Sums of squares for the gap of a qubit chain with a matrix-product ground state

On an infinite chain with the states |0⟩, |1⟩, Ω has amplitudes ⋯A(s₁)A(s₂)⋯, where
A(0) = [[0,1,0], [0,0,−1], [1,0,0]]
A(1) = [[0,0,2], [−1,0,0], [0,−2,0]]
In H = Σhᵢ, each h projects 4 adjacent sites on the kernel of their density matrix in Ω. Bound the bulk gap Δ.

All bounds are rounded outwards (lower ones down, upper ones up).

The entries of A(s₁)A(s₂)A(s₃)A(s₄) give the 4-site states that occur in Ω:
(1,1): −2|0011⟩ + |0101⟩ − 2|0110⟩ − 2|1001⟩ + 4|1010⟩ + 4|1100⟩
(1,2): −|0000⟩ + 4|0111⟩ − 8|1011⟩ − 8|1101⟩ + 4|1110⟩
(1,3): −2|0001⟩ − 2|0010⟩ + |0100⟩ − 2|1000⟩ + 8|1111⟩
(2,1): |0001⟩ − 2|0010⟩ − 2|0100⟩ + |1000⟩ − 4|1111⟩
(2,2): 4|0011⟩ + 4|0101⟩ − 2|0110⟩ − 2|1001⟩ + |1010⟩ − 2|1100⟩
(2,3): |0000⟩ − 4|0111⟩ + 2|1011⟩ − 4|1101⟩ − 4|1110⟩
(3,1): −|0000⟩ + 4|0111⟩ + 4|1011⟩ − 2|1101⟩ + 4|1110⟩
(3,2): 2|0001⟩ − |0010⟩ + 2|0100⟩ + 2|1000⟩ − 8|1111⟩
(3,3): −2|0011⟩ + 4|0101⟩ + 4|0110⟩ + 4|1001⟩ + 4|1010⟩ − 2|1100⟩
They span 9 of 16 dimensions. Products of length 4 span all 3×3 matrices and 6 sites have exactly 9 zero-energy states. So on any longer stretch those differ only by their end indices, and Ω is the infinite chain's only one. The range of h, split into the parts P that it does not mix, is the orthogonal complement, spanned by these orthogonal vectors (squared norms in brackets):
P₁: φ₁ = |0111⟩ − |1110⟩ (2); φ₂ = 8|0000⟩ + |0111⟩ + |1110⟩ (66)
P₂: φ₃ = |0001⟩ − |1000⟩ (2); φ₄ = 2|0001⟩ + 2|1000⟩ + |1111⟩ (9)
P₃: φ₅ = |0110⟩ − |1001⟩ (2); φ₆ = |0011⟩ − 2|0101⟩ + 2|1010⟩ − |1100⟩ (10); φ₇ = 2|0011⟩ + |0110⟩ + |1001⟩ + 2|1100⟩ (10)

The transfer map E(X) = ΣA(s)XA(s)ᵀ is [[0,1,4], [1,0,1], [1,4,0]] on X₁₁,X₂₂,X₃₃ and [[0,−1,−2], [2,0,−1], [1,−4,0]] on X₁₂,X₂₃,X₃₁ (likewise transposed). From (x³ − 9x − 17)(x³ − 17)² = 0 its top eigenvalue is λ = 3.689, with left eigenvector L = diag(1, 2.049, 1.640) and right R = diag(1, 0.4880, 0.8002). The next in modulus is 2.57, so the correlation length is 2.77.

Upper bound. Superpose, with phases zˣ = e^(ikx), the states in which site x has B in place of A, where B(0) = e₂₂, B(1) = 2e₂₃ in matrix units eᵢⱼ. A term of H feels only the copies with B under it, and each φ contributes (from unrounded λ, L and R, here and below):
φ | N = ⟨φ|BAAA + zABAA + z²AABA + z³AAAB⟩ | tr(N†LNR)/‖φ‖²
φ₁ | (4z+8z²)e₁₁ + (−8z²−4z³)e₂₂ + (8z−8z³)e₃₃ | 164.0 + 64.00 cos k − 83.98 cos 2k
φ₂ | (−4z−8z²)e₁₁ + (−8z²−4z³)e₂₂ + (−8z−8z²−8z³)e₃₃ | 6.242 + 7.029 cos k + 2.545 cos 2k
φ₃ | (2z−2z³)e₁₂ + (−z²−2z³)e₂₃ + (−2z−z²)e₃₁ | 10.15 + 6.559 cos k − 1.952 cos 2k
φ₄ | (4z+16z²+4z³)e₁₂ + (2z²+4z³)e₂₃ + (−4z−2z²)e₃₁ | 22.90 + 19.71 cos k + 1.735 cos 2k
φ₅ | (4z−4z³)e₁₃ + 3z²e₂₁ + (4z−4z³)e₃₂ | 34.83 − 25.61 cos 2k
φ₆ | (−10z−4z²+8z³)e₁₃ + (8z−4z²−10z³)e₃₂ | 28.81 + 2.561 cos k − 25.61 cos 2k
φ₇ | (8z²+12z³)e₁₃ + 5z²e₂₁ + (−12z−8z²)e₃₂ | 38.41 + 30.73 cos k
The sum 305.3 + 130.6 cos k − 132.9 cos 2k, over λ⁴tr(LR) = 613.4, is the energy per site: 0.4996 at k = 2π/3. Copies 0,1,2,3 sites apart overlap by 0.619, 0, −0.182, 0.210, and the Fourier sum of all overlaps is the squared norm per site, 1.527. So Δ ≤ 0.328. The single mode Σₓe^(ikx)(Oₓ − ⟨O⟩)Ω with O = |1⟩⟨0| and k = 2π/3 gives 0.561. Optimizing B on 1, 2, 3, 4, 5, 6 sites (9, 18, 36, 72, 144, 288 parameters, 0.7 s) gives Δ ≤ 0.326, 0.323, 0.305, 0.292, 0.288, 0.285 at k = 2π/3.

Lower bounds. Let εₘ be the least nonzero level of m consecutive terms with open ends. Terms more than 3 apart commute, so their products are ≥ 0, and ‖h‖ ≤ 1. Squaring the block and adding its translates, as Knabe did, then gives Δ ≥ (mεₘ − 3²)/(m − 3), which no length below makes positive. More flexibly, a semidefinite program makes Σᵢⱼhᵢhⱼ/(m − |i − j|) − γΣhᵢ/m + Y⊗1 − 1⊗Y ≥ 0 on the block, where Y acts on the excited states of m − 1 terms, within each class of strings that they connect. Over all translates Y cancels and only distant products are missing, so H² ≥ γH and Δ ≥ γ.
m | largest matrix | εₘ ≥ | unknowns in Y | γ | seconds
4 | 43 | 0.1291 | 532 | fails (≈ −0.37) | 0.1
5 | 86 | 0.1279 | 2420 | fails (≈ −0.059) | 4
6 | 171 | 0.1930 | – | not run | 0.06
7 | 342 | 0.1819 | – | not run | 0.2

So Δ ≤ 0.285, and none of these lower bounds is positive. A ring of 14 sites has gap 0.274 (uncertified).